Temple and Schur bounds for V₄ as a centred triangle

All 4 sites are V⁴⁺ (s = 1/2). H = Σ J Sᵢ·Sⱼ over 6 bonds (model values, cm⁻¹):
J = 200 on 1–2, 1–4
J = 170 on 1–3
J = 25 on 2–3
J = 20 on 3–4
J = 15 on 2–4
Bound E(S), the lowest energy of total spin S, and find the ground state's spin.

Bounds are rounded outwards (lower ones down, upper ones up), and the terms of Schur's sum are rounded up. Errors and differences come from the printed numbers.

With S(…) summing spins, H is H₀ = 15 S₂·S₄ + 20 S(2,4)·S₃ + 200 S₁·S(2,3,4) plus V = −30 S₁·S₃ + 5 S₂·S₃. If S(2,4) and S(2,3,4) have spins a and b, H₀ has Kambe's levels ε = −2.5 a(a+1) − 90 b(b+1) + 100 S(S+1) − 93.75. Piece by piece,
  −30 S₁·S₃ ≥ −30×(1/2)×(1/2) = −7.5
  5 S₂·S₃ ≥ −5×(1/2)×(1/2 + 1) = −3.75
So V ≥ −7.5 − 3.75 = −11.25.

By Weyl, a sector's nth level is at least its nth ε − 11.25; ρ is this bound for n = 2. Its first Kambe state has ⟨H⟩ = η ≥ E, where each bond of V adds J × projection factors × the dot product of the groups it joins. V's squared elements w to other states follow from 6j symbols, and only nonzero ones are listed. Temple gives E ≥ η − Σw/(ρ − η) if η < ρ. The Schur complement gives E ≥ L if L < ρ and Σ w/(ε − 11.25 − L) ≤ η − L.

S = 1, 3 multiplets: (a, b) = (1, 3/2) at ε = −236.25, (1, 1/2) at 33.75, (0, 1/2) at 38.75.
  η = −236.25 − 30×(1/3)×(−5/4) + 5×(1/2)×(1/2) = −222.5, and ρ = 22.5.
  To (1, 1/2) at 33.75: w = 30²×2/9 = 200
  Temple: E ≥ −222.5 − 200/245 ≥ −223.317.
  Schur: L = −223.314 works, as 200/245.814 ≤ 0.8137 ≤ 0.814.

S = 0, 2 multiplets: (a, b) = (1, 1/2) at ε = −166.25, (0, 1/2) at −161.25.
  η = −166.25 − 30×(−1/3)×(−3/4) + 5×(1/2)×(−1) = −176.25, and ρ = −172.5.
  To (0, 1/2) at −161.25: w = 5²×3/16 = 4.6875
  Temple: E ≥ −176.25 − 4.6875/3.75 ≥ −177.500.
  Schur: L = −177.24 works, as 4.6875/4.74 ≤ 0.989 ≤ 0.99.

Diagonalization certifies −223.27819 ≤ E(1) ≤ −223.27818. Errors from that upper end, relative to η − E ≈ −222.5 + 223.27818 = 0.77818, with Schur and Ritz keeping the lowest Kambe states exactly:
  Weyl: ≥ −247.5 (3113%)
  Temple: ≥ −223.317 (5.0%)
  1 state: ≥ −223.314 (4.6%), ≤ −222.5 (100%)
  2 states: ≥ −223.27819 (<0.01%), ≤ −223.27812 (<0.01%)
With the true second level, about 30.2, in place of ρ, Temple's formula would give −222.5 − 200/252.7 ≈ −223.291, an error of 1.6%.

For other spins Weyl gives E(2) ≥ 152.5 from (1, 3/2). So S = 1 is lowest, by between −177.24 + 223.27818 = 46.03818 and −176.25 + 223.27819 = 47.02819 cm⁻¹.